Anticommutation bounds for Ising bonds with mixed axes on a sawtooth ring of 6 triangles

With Pauli matrices X, Y, Z on 12 sites, H is the sum of
−3XᵢXⱼ on i–j = 1–2, 1–3, 1–11, 3–4, 3–5, 5–6, 5–7, 7–8, 7–9, 9–10, 9–11, 11–12
−2ZᵢZⱼ on i–j = 1–12, 2–3, 4–5, 6–7, 8–9, 10–11
Bound its lowest eigenvalue E₀.

Bounds, including those on the stars' eigenvalues, are rounded outwards (lower ones down, upper ones up). Percentages come from the printed bounds.

The 18 terms alone give E₀ ≥ −12×3 − 6×2 = −48. If strings P anticommute in pairs, (Σ cP)² = Σ c². Split H into such groups, and add up their minima:
  −3X₃X₅ − 2Z₂Z₃ ≥ −√13
  −3X₅X₇ − 2Z₄Z₅ ≥ −√13
  −3X₇X₈ − 2Z₆Z₇ ≥ −√13
  −3X₇X₉ − 2Z₈Z₉ ≥ −√13
  −3X₉X₁₀ − 2Z₁₀Z₁₁ ≥ −√13
  −3X₁₁X₁₂ − 2Z₁Z₁₂ ≥ −√13
  the 6 terms left, one by one, ≥ −18
So E₀ ≥ −6×3 − 6×√13 ≥ −39.634.

Halving some terms between two groups does better:
  −3X₁X₂ − Z₁Z₁₂ ≥ −√10
  −3X₁X₃ − Z₁Z₁₂ ≥ −√10
  −3X₁X₁₁ − Z₁₀Z₁₁ ≥ −√10
  −3X₃X₄ − Z₂Z₃ ≥ −√10
  −3X₃X₅ − Z₂Z₃ ≥ −√10
  −3X₅X₆ − Z₄Z₅ ≥ −√10
  −3X₅X₇ − Z₄Z₅ ≥ −√10
  −3X₇X₈ − Z₆Z₇ ≥ −√10
  −3X₇X₉ − Z₆Z₇ ≥ −√10
  −3X₉X₁₀ − Z₈Z₉ ≥ −√10
  −3X₉X₁₁ − Z₈Z₉ ≥ −√10
  −3X₁₁X₁₂ − Z₁₀Z₁₁ ≥ −√10
So E₀ ≥ −12×√10 ≥ −37.948.

Or split H into stars, each with half of each of one site's bonds. Their lowest eigenvalues are at least −4.61 for {1,3,5,7,9,11} and −1.803 for {2,4,6,8,10,12}, so E₀ ≥ −38.478.

From above, take a stabilizer state with X₁X₂ = X₁X₃ = X₁X₁₁ = X₃X₄ = X₃X₅ = X₅X₆ = X₅X₇ = X₇X₈ = X₇X₉ = X₉X₁₀ = X₁₁X₁₂ = +1. Then X₉X₁₁ = X₁X₃·X₁X₁₁·X₃X₅·X₅X₇·X₇X₉ = +1. The other 6 terms average 0, as each anticommutes with one of these (Z₁Z₁₂ with X₁X₂, Z₂Z₃ with X₁X₂, Z₄Z₅ with X₃X₄, Z₆Z₇ with X₅X₆, Z₈Z₉ with X₇X₈, Z₁₀Z₁₁ with X₁X₁₁). So E₀ ≤ −12×3 = −36.

A Lanczos vector on 4096 states certifies E₀ ≤ −37.00908. Relative to that upper bound, the groups are 2.5% off, the stars 4.0% and the stabilizer state 2.7%. A moment bound minimizes ⟨H⟩ requiring only ⟨O†O⟩ ≥ 0, for O in the span of 1 and:
  the 36 single Paulis (14 moments after symmetry): no gain over −48
  the 18 terms, knowing only which anticommute (Lovász): E₀ ≥ −37.948, 2.5% off
  the terms, with their true products (26 moments): E₀ ≥ −37.948, 2.5% off
  + all strings on a site or bond (86 moments): E₀ ≥ −37.291, 0.76% off
  + products of touching terms (158 moments, 0.1 s): E₀ ≥ −37.0159, 0.018% off
  + products of any two terms (468 moments, 1 s): E₀ ≥ −37.0091, <0.001% off

Uncertified means of each type of term:
term | Lovász | last relaxation | a ground state
XX | 0.949 | 0.971 | 0.971
ZZ | 0.316 | 0.170 | 0.170